Bounds on ground-state correlations in the t–J model on the ladder with unequal legs at n = 1/4

Spin-½ electrons move on an infinite one-dimensional lattice with sites A and B in each cell, and the operators c are projected so that no site is doubly occupied. Each cell's bonds, with the far end's cell offset in brackets, are of three types:
  α (one leg): A–A(1), with t = 1, J = 2
  β (the other leg): B–B(1), with t = 0.3, J = 0.18
  γ (rungs): A–B, with t = 0.5, J = 0.5
Each site has three bonds.

  H = Σ_bonds [−t T_ij + J(S_i·S_j − (1/4) n_i n_j)],

with T_ij = Σ_σ (c†_iσ c_jσ + h.c.), n_i = n_i↑ + n_i↓ and S_i the spin at i. There are n = 1/4 electrons per site, or 1/2 per cell, and e is the ground-state energy per site. What can be proved about ⟨S(A0)·S(B0)⟩ and ⟨T(A0,B0)⟩ and about other local means, in any ground state averaged over the translations and point symmetries of H? Sites are named by position, so B1 is site B of cell 1.

Bounds and proved ranges are rounded outwards (lower ends down, upper ends up), and a tiny safety margin can shift even round values. Percentages and ratios come from the printed numbers.

Averaging also over spin rotations changes none of the means bounded here. The state's expectation values (moments) have the given density, and obey four more kinds of constraint. Minimizing and maximizing a mean over all symmetric moments that do so is a semidefinite program, whose dual certifies the range.

Positivity: ⟨O†O⟩ ≥ 0 for every O on one bond, and for all linear combinations of the following. Operators are taken from windows: those of radius 0 to 4, counted in bonds, around the sites B0 B1 hold 2, 6, 10, 14 and 18 sites. The largest supplies c_i. That of radius 1 supplies S_i; n_i; c†_i c_j; c_i c_j; ñ_i c_j; S_i c_j; S_i S_j; S_i c_l; ñ_i c_l. Here a pair i, j is a bond; l is two bonds from i; ñ_i = n_i − 2/3. Adjoints and all spin components are included. Positivity is also imposed for all O on the sites A0 B0 A1 B1. These involve 498 moments and give e ≥ −0.5288.

Energy: a ground state lies below every trial state. Uncorrelated sites, filled at random, have energy −67/3200. A Fermi sea with one fixed spin direction on each site (a net spin of 0.12 per site) gives e ≤ −0.3799. Matrix-product states of bond dimension 16, 40 and 100 give e ≤ −0.4877, −0.4891 and −0.4894. So the moments' energy is held below −0.4894.

Stationarity: ⟨[H, O]⟩ = 0 for every number-conserving O. A search among O of low degree gave eleven independent equations with no new moments, raising the bound to −0.5287. An example follows. We write S_ij = ½ c†_i σ c_j + h.c. (σ being the Pauli matrices).
O = Σ_σ c†_iσ c_jσ − h.c., with i = B0, j = A0, gives after merging equivalent terms
  −⟨n(A0)⟩ + ⟨n(B0)⟩ + 1.4⟨T(A0,B1)⟩ − ⟨n(A0) T(B0,A1)⟩ + ⟨n(A1) T(A0,B0)⟩ + 4⟨S(A0)·S(B0,A1)⟩ − 4⟨S(A1)·S(A0,B0)⟩ + 0.3⟨n(B0) T(A0,B1)⟩ − 0.09⟨n(B1) T(A0,B0)⟩ − 1.2⟨S(B0)·S(A0,B1)⟩ + 0.36⟨S(B1)·S(A0,B0)⟩ = 0.
From the best trial state's unrounded means these terms are about −0.45, 0.05, 0.30, −0.05, 0.09, −0.15, 0.21, 0.001, −0.0008, 0.004 and −0.002, which cancel to two decimals. Without stationarity, the moments found at the lowest and highest ⟨S(A0)·S(B0)⟩ make it −0.03 and 0.01.

Stability: the state is a ground state of H − μN for some chemical potential μ, so ⟨O†[H − μN, O]⟩ ≥ 0. This is imposed for linear combinations of one-site operators from the window of radius 1. Since μ is unknown, they have to conserve N. For Hermitian O it is the sum rule ⟨[O, [H, O]]⟩ ≥ 0:
  O = n(A0) gives 0.5⟨T(A0,B0)⟩ + 2⟨T(A0,A1)⟩ ≥ 0;
  O = Sᶻ(A0) gives 0.125⟨T(A0,B0)⟩ − (1/3)⟨S(A0)·S(B0)⟩ + 0.5⟨T(A0,A1)⟩ − (8/3)⟨S(A0)·S(A1)⟩ ≥ 0.

The table has the proved ranges as constraints are added, and then as some are weakened again.
constraints | ⟨S(A0)·S(B0)⟩ | ⟨T(A0,B0)⟩ | seconds
single bonds and energy | −0.0623 to 0.0148 | −0.041 to 0.485 | 0.1
positivity and energy | −0.0396 to 0.0081 | −0.040 to 0.426 | 3
+ stationarity | −0.0312 to 0.0079 | 0.100 to 0.296 | 3
+ stability | −0.0312 to 0.0079 | 0.100 to 0.296 | 3
all four, with the mean-field ceiling −0.3799 | −0.0923 to 0.0296 | −0.048 to 0.380 | 3
no energy ceiling | −0.1876 to 0.0515 | −0.116 to 0.497 | 2
no energy ceiling and no stability | −0.1876 to 0.0626 | −0.501 to 0.501 | 2
For ⟨S(A0)·S(B0)⟩, stationarity narrows the range by 18%. With no ceiling it is 6.1 times as wide. For ⟨T(A0,B0)⟩, stationarity narrows the range by 58%. With no ceiling it is 3.1 times as wide, and there stability cuts 39% of the range.

With all constraints, the proved ranges are these, beside uncertified values.
mean | bonds apart | proved range | best trial state | mean field
⟨n(B0)⟩ | 0 | 0.012 to 0.090 | 0.047 | 0.099
⟨n(A0)⟩ | 0 | 0.410 to 0.488 | 0.453 | 0.401
⟨T(A0,B0)⟩ | 1 | 0.100 to 0.296 | 0.271 | 0.374
⟨T(B0,B1)⟩ | 1 | −0.034 to 0.164 | 0.079 | 0.091
⟨T(A0,A1)⟩ | 1 | −0.009 to 0.708 | 0.551 | 0.545
⟨T(A0,B1)⟩ | 2 | 0.002 to 0.251 | 0.216 | 0.216
⟨T(B0,B2)⟩ | 2 | −0.072 to 0.160 | 0.052 | −0.073
⟨S(A0)·S(B0)⟩ | 1 | −0.0312 to 0.0079 | −0.0042 | 0.0012
⟨S(B0)·S(B1)⟩ | 1 | −0.023 to 0.011 | −0.001 | 0.002
⟨S(A0)·S(A1)⟩ | 1 | −0.349 to −0.033 | −0.093 | 0.022
⟨S(B0)·S(B2)⟩ | 2 | −0.035 to 0.013 | −0.0004 | 0.002
⟨n(A0) n(B0)⟩ | 1 | 0.000 to 0.058 | 0.006 | 0.005
⟨n(B0) n(B1)⟩ | 1 | 0.000 to 0.045 | 0.001 | 0.008
⟨n(A0) n(A1)⟩ | 1 | 0.057 to 0.474 | 0.159 | 0.087
⟨n(B0) n(B2)⟩ | 2 | 0.000 to 0.051 | 0.002 | 0.008
⟨n(A0) n(B1)⟩ | 2 | 0.000 to 0.064 | 0.014 | 0.028

The sign of the spin correlation is antiferromagnetic for ⟨S(A0)·S(A1)⟩, and left open for ⟨S(A0)·S(B0)⟩, ⟨S(B0)·S(B1)⟩ and ⟨S(B0)·S(B2)⟩. The ranges prove, for instance, ⟨n(A0)⟩ > ⟨n(B0)⟩, ⟨S(A0)·S(B0)⟩ > ⟨S(A0)·S(A1)⟩, ⟨S(B0)·S(B1)⟩ > ⟨S(A0)·S(A1)⟩ and ⟨n(A0) n(A1)⟩ > ⟨n(B0) n(B1)⟩. They exclude the mean-field value of ⟨n(B0)⟩, ⟨n(A0)⟩, ⟨T(A0,B0)⟩, ⟨T(B0,B2)⟩ and ⟨S(A0)·S(A1)⟩. The energy itself is known to 8.4% of the 0.4685 gained over the uncorrelated sites: −0.5287 ≤ e ≤ −0.4894.